CH₃ torsion in 2-methyltetrazole: the A–E splitting

The CH₃ group of 2-methyltetrazole (SMILES Cn1ncnn1) turns about its C–N bond. In cm⁻¹, on 2π-periodic functions,

H = −5.53 d²/dφ² + V, V = 173(1 − cos 3φ)/2 − 9(1 − cos 6φ)/2.

V was fitted to MP2/def2-TZVP energies along a relaxed scan, and F = 5.53 comes from the reduced moment of inertia; the rounded numbers define H.

H mixes the waves exp(imφ) only within a class of m modulo 3. Let E_A and E_E be the lowest levels for m ≡ 0 and m ≡ 1, and bound δ = E_E − E_A. All claims are about this model, not about experiment.

Bounds, including derived ones, are rounded outwards (lower ones down, upper ones up). Widths, ratios and the difference of two Ritz values come from the printed numbers.

With c = cos 3φ, V = 77.5 − 86.5c + 9c² ≥ 0. The positive function exp(bc) has local energy Hψ/ψ = V + 49.77(bc − b²(1 − c²)). At b = 0.73 that is 50.97757 − 50.1679c + 35.52243c², least at c = 0.706, so by Barta's inequality both levels are at least 33.26.

In plane waves the diagonal is 5.53m² + 82, and m is coupled to m ± 3 by −43.25 and to m ± 6 by 2.25. For E_E keep the 3 waves m = −2, 1, 4, whose diagonal entries are 104.12, 87.53, 170.48. The lowest eigenvector of this block is about (0.553, 0.792, 0.259), and gives E_E ≤ 43.20.

Since V ≥ 0 and E_E ≤ 43.2, on the omitted waves H − E_E is at least the diagonal matrix 5.53m² − 43.2, which is 95.05 at m = −5, 227.77 at m = 7, 310.72 at m = −8 and 509.8 at m = 10, and larger beyond. Eliminating them (a Schur complement) therefore takes at most Σₘ H_am H_mb/(5.53m² − 43.2) from the block, as a matrix in a and b. The corners lose 43.25²/95.05 + 2.25²/310.72 = 19.696 at m = −2 and 43.25²/227.77 + 2.25²/509.8 = 8.2224 at m = 4; the off-diagonal entries beside them lose −1.02 and −0.427, and the diagonal loses 0.0755 at m = 1. With 36.75 subtracted from its diagonal, the lowered block has the positive pivots 47.67, 13.30, 0.090. So E_E ≥ 36.75.

Keeping more waves of least |m| in each class gives:

waves | E_A | E_E | δ | width/final δ | time
1 | ≤ 82.0 | ≤ 87.6 | no bound | – | 1 ms
3 | [38.48, 41.55] | [36.75, 43.20] | [−4.8, 4.8] | 29 | 10 ms
5 | [39.579, 39.597] | [39.896, 39.961] | [0.299, 0.382] | 0.25 | 20 ms
7 | [39.5821383, 39.5821399] | [39.910177, 39.910236] | [0.328037, 0.328098] | 0.00019 | 30 ms
9 | [39.5821385, 39.5821387] | [39.9101848, 39.9101851] | [0.3280461, 0.3280466] | 1.5×10⁻⁶ | 50 ms

With 1 wave the omitted floor, 49.77 at |m| = 3, is not above the rounded upper bound 82, so E_A has no Schur bound. Barta's bound misses E_A by 6.3, or 19 times δ, and the Schur bound overtakes it with 3 waves. The two levels' brackets separate with 5 waves. The difference of two Ritz values is no bound: with 3 waves it is 1.7. For 2-methyltetrazole the splitting is 9.8345 to 9.8346 GHz, 0.0593 of the free rotor's value 5.53 cm⁻¹.

Changing one thing at a time:

change | waves | E_A | δ | lower end/0.3280461
CD₃ (F = 2.94) | 9 | [29.415, 29.416] | [0.01984, 0.01986] | 0.0605
CT₃ (F = 2.08) | 11 | [24.876, 24.877] | [0.002844, 0.002845] | 0.00867
cos 6φ term dropped | 9 | [42.810, 42.811] | [0.303439, 0.303442] | 0.925
coefficient 173 lowered to 150 | 7 | [36.125, 36.126] | [0.4837, 0.4838] | 1.47
coefficient 173 raised to 200 | 9 | [43.308, 43.309] | [0.2119, 0.2120] | 0.646

Without the term in cos 6φ H is Mathieu's operator with q = 173/49.77 ≈ 3.47599. The deep-well formula 298.62·√(2/π)·q^(3/4)·exp(−4√q) gives 0.3500, which is 1.15 times the certified 0.303439.

Gaps and ratios use the printed bounds unless stated. Intermediate decimals and uncertified values are each rounded from full precision. The final splitting is the row with 9 waves.